Gap of a frustration-free condensate with 2 modes

N bosons with annihilators a, b have the Hamiltonian H/N, where H = 2B₁†B₁ + 2B₂†B₂ + 3B₃†B₃ and
B₁ = a² − ab
B₂ = a² − b²
B₃ = ab − b²
Bound the least nonzero level Δ as N → ∞.

All bounds are rounded outwards (lower ones down, upper ones up). The percentage width comes from the printed bounds.

H is a sum of positive terms hᵢⱼ, one for each pair of particles. On monomials in the creation operators it acts by differentiation, and is an integer matrix. Two particles: H = [[8,−2,−4], [−4,5,−6], [−4,−3,10]] on a²,ab,b². So a pair term has norm at most 13.562.

Upper bounds. A condensate φ on which every B vanishes has zero energy. Move one boson to an eigenvector of the weighted sum of ∇B∇Bᵀ/|φ|². That state is an eigenstate of H/N up to an error of order 1/√N, so each nonzero eigenvalue x is at least Δ. For example, by amplitudes a:b,
1:1 has [[13,−13], [−13,13]]/2, x(x − 13) = 0, so Δ ≤ 13.

Lower bounds. H² sums products of pair terms that coincide (≥ 0), share one particle (T) or are disjoint (R ≥ 0). If T + tR ≥ κH for n particles and some fixed t, averaging over the n-subsets of N particles gives T + tR(n − 3)/(N − 3) ≥ κH(N − 2)/(n − 2). For large N the left side is at most H², so Δ ≥ κ/(n − 2). For n = 3, κ is the least generalized eigenvalue away from the zero mode. On the class of connected states on which H acts:
a³,a²b,ab²,b³: H = [[24,−4,−4,0], [−12,18,−10,−12], [−12,−10,20,−18], [0,−4,−6,30]], T = [[408,−100,−76,120], [−300,330,−158,−216], [−228,−158,420,−558], [120,−72,−186,654]], 9κ³ − 510κ² + 9297κ − 54272 = 0, κ = 12.73
So Δ ≥ 12.7.
For n = 4, t = 1, κ is the least generalized eigenvalue away from the zero mode. On the class of connected states on which H acts:
a⁴,a³b,a²b²,ab³,b⁴: H = [[48,−6,−4,0,0], [−24,39,−14,−12,0], [−24,−21,38,−24,−24], [0,−12,−16,45,−36], [0,0,−4,−9,60]], T + R = [[2016,−396,−200,168,96], [−1584,1686,−660,−492,768], [−1200,−990,1888,−1260,−1128], [672,−492,−840,2322,−2952], [96,192,−188,−738,3216]], κ = 25.71
So Δ ≥ 12.8.

Lower bounds on Δ as n grows. Knabe's version uses only the n-particle gap ε and the pair term's norm, and the other columns are κ/(n − 2):
n | largest matrix | gap ε of H ≥ | Knabe (ε − 13.562)/(n − 2) | t = 0 | t = 1 | t = 100 | seconds
3 | 4 | 25.49 | 11.928 | 12.73 | 12.73 | 12.73 | 0.01
4 | 5 | 38.73 | 12.584 | 12.73 | 12.85 | 12.9969 | 0.02
5 | 6 | 51.77 | 12.736 | 12.736 | 12.901 | 12.9984 | 0.01
7 | 8 | 77.8 | 12.8476 | 12.736 | 12.940 | 12.9992 | 0.02
10 | 11 | 116.8 | 12.9 | 12.736 | 12.962 | 12.9995 | 0.02
15 | 16 | 181.8 | 12.9 | 12.736 | 12.976 | 12.9997 | 0.02
25 | 26 | 311.8 | 12.9 | 12.736 | 12.986 | 12.9998 | 0.02

So 12.9998 ≤ Δ ≤ 13, a width of 0.0015% of the upper bound. A worst state (uncertified) at n = 25, t = 100 has mean composition 50:50%, against 50:50% for the best condensate above.